Beyond T2 with three-electron density matrices: FSC⁻ with C–S at 2.6 Å, (6e, 6o)

The model geometry is Cs, with these bond lengths in Å: C–S 1.54; S–F 2.01. Angle: F–S–C 125°. From there C–S is set to 2.6 Å, the pieces moving rigidly. H is the Coulomb Hamiltonian of 6 electrons in the 6 natural orbitals of a ¹A′ CASSCF/cc-pVDZ solution, with 13 inner orbitals (11 a′, 2 a″) kept full. This finite model is defined by its integrals in double precision, and its lower bounds say nothing about the continuum.

Orbitals (Cs labels; main atomic weights):
1 (a′): σ(C–S); S 3p 71%, C 2p 27%
2 (a″): π(C–S); S 3p 74%, C 2p 24%
3 (a′): in-plane π(C–S); C 2p 55%, S 3p 30%
4 (a′): in-plane π*(C–S); C 2p 46%, S 3p 39%
5 (a″): π*(C–S); C 2p 75%, S 3p 24%
6 (a′): σ*(C–S); C 2p 69%, S 3p 27%

The determinant Φ with occupations |222000⟩ lies at −534.4021 hartree. E is H's lowest singlet eigenvalue, in millihartree (mEh) from there, and −E will be called the correlation energy. How much of the gap that the two-electron conditions leave do the four three-electron conditions close, and which of them matter?

Energy bounds are rounded outwards (lower ones down, upper ones up). The gaps and percentages that follow come from the printed numbers, except the last sentence's shares, which are rounded to add up to 100%.

⟨H⟩ is linear in the one- and two-electron density matrices (the moments), so its minimum under conditions that every state obeys is a lower bound, here certified in interval arithmetic. The minimizing moments are called the optimum. With annihilators a, occupations n = a†a and their total N, ⟨B†B⟩ ≥ 0 for any linear combination B of monomials aa (D), a†a† (Q) or a†a (G). For aaa (T1) or a†aa (T2), the three-electron terms cancel in ⟨B†B + BB†⟩ ≥ 0. The moments are spin-invariant, and obey the sum rules ⟨X(N − 6)⟩ = ⟨XS_z⟩ = 0 for X = 1 or a†a.

Full CI (95 ¹A′ functions) gives a state Ψ with the leading weights |222000⟩ 0.564, |220200⟩ 0.128, |211110⟩ 0.094, |202020⟩ 0.047, |112011⟩ 0.029, |121101⟩ 0.025. With such a weight, Φ may lie well above the Hartree–Fock determinant, which would make relative gaps look smaller. Another singlet lies only about 43 mEh higher, so an optimum may resemble a mixture of states more than Ψ. Ψ proves E ≤ −232.60 and is numerically exact, so a lower bound's gap to that is its own slack. With two-electron moments alone:
conditions | E ≥ | gap | gap over −E | seconds
DQG | −254.8 | 22.2 | 9.5% | 0.07
DQG+T1 | −248.92 | 16.32 | 7.0% | 0.1
DQG+T1+T2 | −241.11 | 8.51 | 3.7% | 0.6

T1 and T2 each ask only that a sum of two squares be positive. With three-electron moments as further unknowns, each square can be held positive alone: ⟨B†B⟩ ≥ 0 for B of type aaa (D3) and a†a†a† (Q3), which add up to T1, and a†aa (E3) and a†a†a (F3), which add up to T2. The sum rules, now also with X = a†a†aa, tie the 20 electron triples to the 15 pairs. The unknowns grow from 204 to 1,579, and the new conditions are matrices of these sizes, by spatial symmetry.
operators | a′ | a″
D3, Q3, spin 1/2 | 36 | 34
D3, Q3, spin 3/2 | 8 | 12
E3, F3, spin 1/2 | 112 | 104
E3, F3, spin 3/2 | 44 | 46

Each line below adds some of them to DQG+T1+T2. An eigenvalue is the least value of a condition's mean square over B with coefficients of norm 1, and the last column has those below −10⁻⁵ of the conditions left out, at the optimum found. That optimum is uncertified. Its three-electron moments do not enter ⟨H⟩ and need not be unique, so one violated inequality can sometimes be mended at no cost, even where the whole condition cannot.
added | E ≥ | gap over −E | share of the DQG+T1+T2 gap closed | seconds | eigenvalues
D3 and Q3 | −241.03 | 3.6% | 0.9% | 3.2 | E3 −0.043, F3 −0.043
E3 | −235.97 | 1.4% | 60% | 4.4 | D3 −0.00059, Q3 −0.0027, F3 −0.0054
F3 | −235.91 | 1.4% | 61% | 4.5 | D3 −0.0025, Q3 −0.00092, E3 −0.0050
E3 and F3 | −234.96 | 1.0% | 72% | 5.0 | D3 −0.00056, Q3 −0.00073
all four | −234.85 | 0.97% | 74% | 5.6 | –

With D3 and Q3, the optimum violates F3, for example on orbitals 1 [σ(C–S)], 2 [π(C–S)], 3 [in-plane π(C–S)], 4 [in-plane π*(C–S)], 5 [π*(C–S)] and 6 [σ*(C–S)]. Take B₁ = a†₂↑a†₄↑a₁↓, B₂ = a†₃↑a†₅↑a₆↓ and B₃ = a†₂↑a†₃↑a₆↓.
rounded mean of | Ψ | optimum
B₁†B₁ = n₁↓(1−n₂↑)(1−n₄↑) = n₁↓ − n₁↓n₂↑ − n₁↓n₄↑ + n₁↓n₂↑n₄↑ | 0.0769 | 0.0721
B₂†B₂ = (1−n₃↑)(1−n₅↑)n₆↓ | 0.0191 | 0.0262
B₃†B₃ = (1−n₂↑)(1−n₃↑)n₆↓ | 0.0093 | 0.0070
B₁†B₂ = a†₁↓a₄↑a₂↑a†₃↑a†₅↑a₆↓ = a†₁↓a†₃↑a†₅↑a₆↓a₄↑a₂↑ | −0.0028 | −0.0004
B₁†B₃ = (1−n₂↑)a†₁↓a†₃↑a₆↓a₄↑ | 0.0182 | 0.0183
B₂†B₃ = (1−n₃↑)n₆↓a†₂↑a₅↑ | −0.0064 | −0.0106
For B = B₁ − B₂ − 3B₃, the last column gives ⟨B†B⟩ = 0.0721 + 0.0262 + 9×0.0070 + 2×0.0004 − 6×0.0183 − 6×0.0106 = −0.0113, against 0.0377 in Ψ. T2 lets this pass, because the optimum's ⟨BB†⟩ is about 4.6, which makes up for it. Imposing this 3×3 block alone gains next to nothing.

The optima can be compared with Ψ. In this selection, n with no arrow counts both spins, and S is an orbital's spin.
rounded mean of | Ψ | all four | DQG+T1+T2 | DQG
n₁ | 1.849 | 1.815 | 1.766 | 1.790
n₂ | 1.671 | 1.669 | 1.668 | 1.664
n₃ | 1.479 | 1.487 | 1.464 | 1.424
n₄ | 0.510 | 0.500 | 0.525 | 0.528
n₅ | 0.337 | 0.341 | 0.344 | 0.377
n₆ | 0.153 | 0.187 | 0.232 | 0.216
a†₄↑a†₄↓a₃↓a₃↑ | −0.345 | −0.337 | −0.343 | −0.348
a†₅↑a†₅↓a₂↓a₂↑ | −0.218 | −0.213 | −0.194 | −0.216
a†₆↑a†₆↓a₁↓a₁↑ | −0.142 | −0.155 | −0.175 | −0.207
S₂·S₃ | −0.072 | −0.068 | −0.069 | −0.101
S₄·S₅ | −0.071 | −0.067 | −0.068 | −0.096

So −234.85 ≤ E ≤ −232.60. The three-electron conditions divide the gap by about 8.51/2.25 = 3.8, for 9.3 times the run time. What is left is the sum of the certificate's squares in Ψ. In the one found, before rounding, E3 holds 48%, F3 holds 47%, Q3 holds 3% and the others 2%.